Is there a gap in a qutrit chain with the moves 01 ↔ 10 and 12 ↔ 21?

Each site of an infinite chain has the states |0⟩, |1⟩, |2⟩, and H = Σhᵢ, where hᵢ acts on 2 consecutive sites as P₁ + P₂ + (1/2)P₃, with orthogonal projectors on
P₁: 3|01⟩ − 2|10⟩
P₂: |12⟩ − 3|21⟩
P₃: the span of |11⟩, |20⟩, |22⟩
Bound Δ, the infimum of the positive spectrum over all finite defects and domain walls between zero-energy states.

All bounds are rounded outwards (lower ones down, upper ones up). The percentage after “at least” comes from the printed bounds, and is rounded down.

The moves conserve the counts N(1) and N(2). Up to period 3, the repeating pattern on which no term acts is 0.

Upper bounds. H maps a finite defect in such patterns only to other shapes and positions of it, and any positive level among these is at least Δ (z is the Bloch phase per step, tried at ±1). A search of hundreds of defects for low levels gave this example:
- …000 1 000… only hops, in steps of 1. On it 13H = 13 − 6z − 6z⁻¹. At z = 1 this is 1/13.

On 3 sites, h₁+h₂ splits the strings on which it acts into connected classes:
001 010 100: [[9,−6,0], [−6,13,−6], [0,−6,4]]/13, eigenvalues 0, 7/13, 19/13
011 101 110: [[31,−12,0], [−12,26,−12], [0,−12,21]]/26, characteristic polynomial (x − 1)(676x² − 1352x + 363), eigenvalues (26 − √313)/26, 1, (26 + √313)/26
012 021 102: [[103,−39,−60], [−39,117,0], [−60,0,40]]/130, characteristic polynomial x(130x² − 260x + 121), eigenvalues 0, 0.737, 1.26
020 (and 3 more with this spectrum): 1/2
111 (and 2 more with this spectrum): 1
112 121 211 (and 1 more with this spectrum): [[6,−3,0], [−3,10,−3], [0,−3,14]]/10, characteristic polynomial (x − 1)(50x² − 100x + 33), eigenvalues (10 − √34)/10, 1, (10 + √34)/10
120 201 210: [[78,0,−39], [0,155,−60], [−39,−60,157]]/130, characteristic polynomial 520x³ − 1560x² + 1340x − 327, eigenvalues 0.423, 0.872, 1.70

Lower bounds. Let εₘ be the least nonzero level of m consecutive terms with open ends. Terms more than 1 apart commute, so their products are ≥ 0, and ‖h‖ ≤ 1. Squaring the block and adding its translates, as Knabe did, then gives Δ ≥ (mεₘ − 1)/(m − 1), which no length below makes positive. Gosset and Mozgunov's weights j(m + 1 − j) on the terms give (ε₇ − 1/12) at m = 7. A semidefinite program also finds a γ for which H² − γH splits into positive m-term pieces and positive distant products, so Δ ≥ γ.
m | largest matrix | εₘ ≥ | in the class of | Gosset–Mozgunov | unknowns in the program | γ | seconds
2 | 3 | 0.3195 | 011 | none | 5 | 0.0769230 | 0.03
3 | 6 | 0.2351 | 0011 | none | – | not run | 0.01
4 | 10 | 0.1886 | 00011 | none | – | not run | 0.03
5 | 20 | 0.1601 | 000011 | 0.0188 | – | not run | 0.06
6 | 35 | 0.1413 | 0000011 | 0.0354 | – | not run | 0.2
7 | 70 | 0.1283 | 00000011 | 0.0449 | – | not run | 0.4

A short certificate, checked exactly, is M = {h₁,h₂} + ΣᵢΣ_P aᵢ(P) g(P) Pᵢ ≥ 0, where h = Σg(P) P:
projector | g | a₁, a₂ | g − Σa
P₁ | 1 | 6/13, 6/13 | 1/13
P₂ | 1 | 1/2, 11/26 | 1/13
P₃ | 1/2 | 1/3, 7/78 | 1/13
The anticommutators have total weight 1 at distance 1, as in H², and farther terms commute and have products ≥ 0. So the translates of M add up to at most H² − (1/13)H, and Δ ≥ 1/13. On each class of connected states on which a term acts, M is
001 010 100: [[54,−90,36], [−90,150,−60], [36,−60,24]]/169, eigenvalues 0 (×2), 228/169
011 101 110: [[2143,−1548,432], [−1548,1800,−1188], [432,−1188,1250]]/2028, eigenvalues 0.00572, 0.584, 1.97
012 021 102: [[1691,−1131,−876], [−1131,1287,468], [−876,468,480]]/3380, eigenvalues 0, 0.132, 0.891
020 (and 1 more with this spectrum): 7/156
111 (and 2 more with this spectrum): 37/52
112 121 211: [[1205,−1197,351], [−1197,2382,−2223], [351,−2223,5440]]/3900, eigenvalues 0.0645, 0.520, 1.73
120 201 210: eigenvalues 0.0107, 0.413, 2.10
122 212 221: [[760,−1287,351], [−1287,2622,−2133], [351,−2133,5645]]/3900, eigenvalues 0.000784, 0.548, 1.77
200 (and 1 more with this spectrum): 1/6

The certificate meets the defect's level, so Δ = 1/13 exactly. The level ε₇ exceeds Δ by at least 66%.